NO¹⁴⁺ at a bond length of 0.15: a moment bootstrap for the energy, and which identities to add

An electron moves around two fixed nuclei on the z axis: A, of charge 8, at z = −0.075, and B, of charge 7, at z = 0.075. Its distances are a from A and b from B. E is the ground-state energy. In atomic units, without the constant Coulomb energy between A and B,
  H = −∇²/2 + V, with V = −8/a − 7/b.
A large variational calculation gives E ≈ −78.6031 (computed), and the continuum starts at 0. The task is to prove a lower bound without a basis set.

The configurations are |a − b| ≤ 0.15 ≤ a + b. Let c = (a² + b² − 0.0225)/(2ab), the cosine of the angle between the directions to A and B. The lowest state is unique and has no nodes, so it is a function of a and b. With Δ = ∇²,
  |∇a|² = 1, |∇b|² = 1, ∇a·∇b = c, Δa = 2/a, Δb = 2/b.

Let ψ be the lowest state, ⟨X⟩ the mean of X with weight |ψ|², and g = ∇ ln ψ. For any function f, ⟨f(H − E)⟩ = 0, which after integrating by parts reads
  ⟨f|g|²/2 + f(V − E) − Δf/4⟩ = 0.
For any vector field Y, integrating by parts gives
  ⟨Y·g + div Y/2⟩ = 0,
where div(h∇v) = ∇h·∇v + hΔv. Here Y and ∇f must stay bounded near the charges, have no jumps, and grow at most like a power, so that no boundary term is left. The bootstrap keeps a few of these identities, forgets that they come from a wave function, and allows any probability distribution of the configuration and of g that satisfies them. The bound is the lowest energy of any allowed distribution. An identity that this distribution already satisfies can't improve it alone. One that it violates may not either, if other distributions tie with it. To prove a bound, add the identities with multipliers, so that f and Y become sums. Completing the square in g gives
  ⟨f(V − E) − Δf/4 + div Y/2 − |Y|²/(2f)⟩ ≤ 0, provided that f ≥ 0.
So if the function in these brackets is nowhere negative with E₀ in place of E, then (E − E₀)⟨f⟩ ≥ 0, and E ≥ E₀. “Proved” means that this was verified rigorously for all configurations by Bernstein subdivision. Proved bounds are rounded down, and the gaps and their percentages come from the bounds and E as printed. Limits are for ε → 0⁺, and a vanishing probability can still add to a mean that is large there. The distributions are rounded, so they meet even the kept identities only to within about 3% of their terms.

Each round scans a list of 19 simple identities for single additions, taking each f with its matching Y. It also looks for groups, by adding all the identities up to some degree and, if they gain, dropping the least useful in turn. It sets aside additions that gain too little, are numerically doubtful, or would bring more than 6 new identities or 17 in all. Of the rest it keeps the one with the largest estimate of ln(old gap/new gap)/(n + 1), even if another has a better bound. Here n is the number of identities added, and the gap is to the computed E. Any other additions shown are picked afterwards, and only if their bounds are worse and don't nearly tie. The tests on the distributions also come afterwards, and play no part in the choice.

Start with (1), (2) and (3):
  (1) f = 1: ⟨|g|²⟩/2 − 8⟨1/a⟩ − 7⟨1/b⟩ − E = 0.
  (2) Y = ∇a: ⟨∇a·g⟩ + ⟨1/a⟩ = 0.
  (3) Y = ∇b: ⟨∇b·g⟩ + ⟨1/b⟩ = 0.
With f = 1 and Y = 8∇a + 7∇b, E ≥ −113 is proved, which leaves a gap of 34 to the computed E.
The allowed distribution with the lowest energy is about this one (computed), which no wave function has:
  probability 1 at a = 0.2, b = 0.35 (on the axis, on the side of A), with g = −8∇a − 7∇b
  probability 12ε at a = 0.15 + ε, b = ε (at B), with g = −8∇a − 7∇b
  probability 10ε at a = ε, b = 0.15 + ε (at A), with g = −8∇a − 7∇b

Round 1. Some of the candidate identities, tested on this distribution with E = −113:
  (4) f = b: ⟨b|g|²⟩/2 − ⟨1/b⟩/2 − 7 − 8⟨b/a⟩ − E⟨b⟩ = 0.
    Here the left side is 39.4 − 7.4 − 7.0 − 26.0 + 39.6 ≈ 38.6.
  (5) Y = b∇a: ⟨b∇a·g⟩ + ⟨b/a⟩ + ⟨c⟩/2 = 0.
    Here the left side is −5.25 + 3.25 + 0.50 ≈ −1.50.
  (6) Y = b∇b: ⟨b∇b·g⟩ + 3/2 = 0.
    Here the left side is −5.25 + 1.50 ≈ −3.75.
  (7) Y = a∇a: ⟨a∇a·g⟩ + 3/2 = 0.
    Here the left side is −3.00 + 1.50 ≈ −1.50.
  (8) f = b²: ⟨b²|g|²⟩/2 − 3/2 − 8⟨b²/a⟩ − 7⟨b⟩ − E⟨b²⟩ = 0.
    Here the left side is 13.8 − 1.5 − 6.7 − 2.5 + 13.8 ≈ 16.9.
  (9) Y = b²∇a: ⟨b²∇a·g⟩ + ⟨b²/a⟩ + ⟨bc⟩ = 0.
    Here the left side is −1.84 + 0.84 + 0.35 ≈ −0.65.
  (10) Y = b²∇b: ⟨b²∇b·g⟩ + 2⟨b⟩ = 0.
    Here the left side is −1.84 + 0.70 ≈ −1.14.
  (11) f = a³: ⟨a³|g|²⟩/2 − 3⟨a⟩ − 7⟨a³/b⟩ − 8⟨a²⟩ − E⟨a³⟩ = 0.
    Here the left side is 0.900 − 0.600 − 0.444 − 0.320 + 0.904 ≈ 0.440.
  (12) Y = a³∇a: ⟨a³∇a·g⟩ + 5⟨a²⟩/2 = 0.
    Here the left side is −0.120 + 0.100 ≈ −0.020.
  (13) Y = a³∇b: ⟨a³∇b·g⟩ + ⟨a³/b⟩ + 3⟨a²c⟩/2 = 0.
    Here the left side is −0.120 + 0.063 + 0.060 ≈ 0.003.
  (14) f = a: ⟨a|g|²⟩/2 − ⟨1/a⟩/2 − 8 − 7⟨a/b⟩ − E⟨a⟩ = 0.
    Here the left side is 22.5 − 7.5 − 8.0 − 16.6 + 22.6 ≈ 13.0.
  (15) Y = a∇b: ⟨a∇b·g⟩ + ⟨a/b⟩ + ⟨c⟩/2 = 0.
    Here the left side is −3.00 + 2.37 + 0.50 ≈ −0.13.
Adding identities to those kept so far would give (computed):
  (4), (5), (6) and (7): E ≥ −81
  (8), (9) and (10): E ≥ −93
  (11), (12) and (13): E ≥ −96
  (7), (14) and (15): E ≥ −90
Keep (4), (5), (6) and (7). Leaving one of them out would give, for example (computed):
  (4), (5) and (6) alone: E ≥ −89
  (4), (5) and (7) alone: E ≥ −84
With f = 1 + 0.75b and Y = (3.51 − 8.7a + 36b)∇a + (8.4 − 18b)∇b, E ≥ −81 is proved, which leaves a gap of 2.4.
The allowed distribution with the lowest energy is about this one (computed), which no wave function has:
  probability 0.575 at a = 0.168, b = 0.083 (on the side of B), with g = −4.74∇a − 6.5∇b
  probability 0.36 at a = 0.104, b = 0.188 (on the side of A), with g = −8.21∇a − 4.4∇b
  probability 0.055 at a = 0.5, b = 0.65 (on the axis, on the side of A), with g = −15.2∇a + 2.2∇b
  probability 0.01 at a = 0.005, b = 0.145 (between A and B, on the side of A), with g = −7.83∇a − 5.22∇b

Round 2. Some of the candidate identities, tested on this distribution with E = −81:
  (11) as above.
    Here the left side is 0.734 − 0.485 − 0.319 − 0.271 + 0.811 ≈ 0.470.
  (12) as above.
    Here the left side is −0.115 + 0.085 ≈ −0.030.
  (13) as above.
    Here the left side is −0.117 + 0.046 + 0.035 ≈ −0.036.
  (15) as above.
    Here the left side is −1.54 + 1.41 + 0.26 ≈ 0.13.
  (14) as above.
    Here the left side is 9.2 − 4.5 − 8.0 − 9.8 + 13.1 ≈ 0.0.
  (8) as above.
    Here the left side is 2.98 − 1.50 − 1.88 − 1.07 + 3.25 ≈ 1.78.
  (9) as above.
    Here the left side is −0.471 + 0.234 + 0.097 ≈ −0.140.
  (10) as above.
    Here the left side is −0.455 + 0.305 ≈ −0.150.
Adding identities to those kept so far would give (computed):
  (11), (12) and (13): E ≥ −80.78
  (14) and (15): E ≥ −80.37
  (8), (9) and (10): E ≥ −80.42
  (8) and (15): E ≥ −79.28
Keep (8) and (15). Leaving one of them out would give, for example (computed):
  (15) alone: E ≥ −80.54
  (8) alone: E ≥ −80.54
With f = 1 + 0.27b + 1.1b² and Y = (4.86 − 9.9a + 25b)∇a + (6.06 + 9a − 12b)∇b, E ≥ −79.3 is proved, which leaves a gap of 0.70.
The allowed distribution with the lowest energy is about this one (computed), which no wave function has:
  probability 0.37 at a = 0.064, b = 0.155 (on the side of A), with g = −7.58∇a − 4.47∇b
  probability 0.29 at a = 0.155, b = 0.06 (on the side of B), with g = −4.73∇a − 6.6∇b
  probability 0.24 at a = 0.174, b = 0.254 (on the side of A), with g = −8.33∇a − 4.02∇b
  probability 0.1 at a = 0.41, b = 0.26 (on the axis, on the side of B), with g = −6.38∇a − 5.79∇b

Round 3. Some of the candidate identities, tested on this distribution with E = −79.3:
  (14) as above.
    Here the left side is 9.0 − 4.6 − 8.0 − 8.6 + 12.0 ≈ −0.2.
  (16) Y = a²∇a: ⟨a²∇a·g⟩ + 2⟨a⟩ = 0.
    Here the left side is −0.348 + 0.303 ≈ −0.045.
Adding identities to those kept so far would give (computed):
  (14): no gain (meaning under about 1% of what is left to gain)
  (16): E ≥ −79.14
Keep (16). With f = 1 + 0.294b + 0.7b² and Y = (5.83 − 11a + 18.8b − 7a²)∇a + (5.063 + 15a − 10b)∇b, E ≥ −79.16 is proved, which leaves a gap of 0.56.
One more round was tried, but did not end in a better proved bound.

With 10 identities, the gap is 1.6% of the first one, and 0.71% of the binding energy.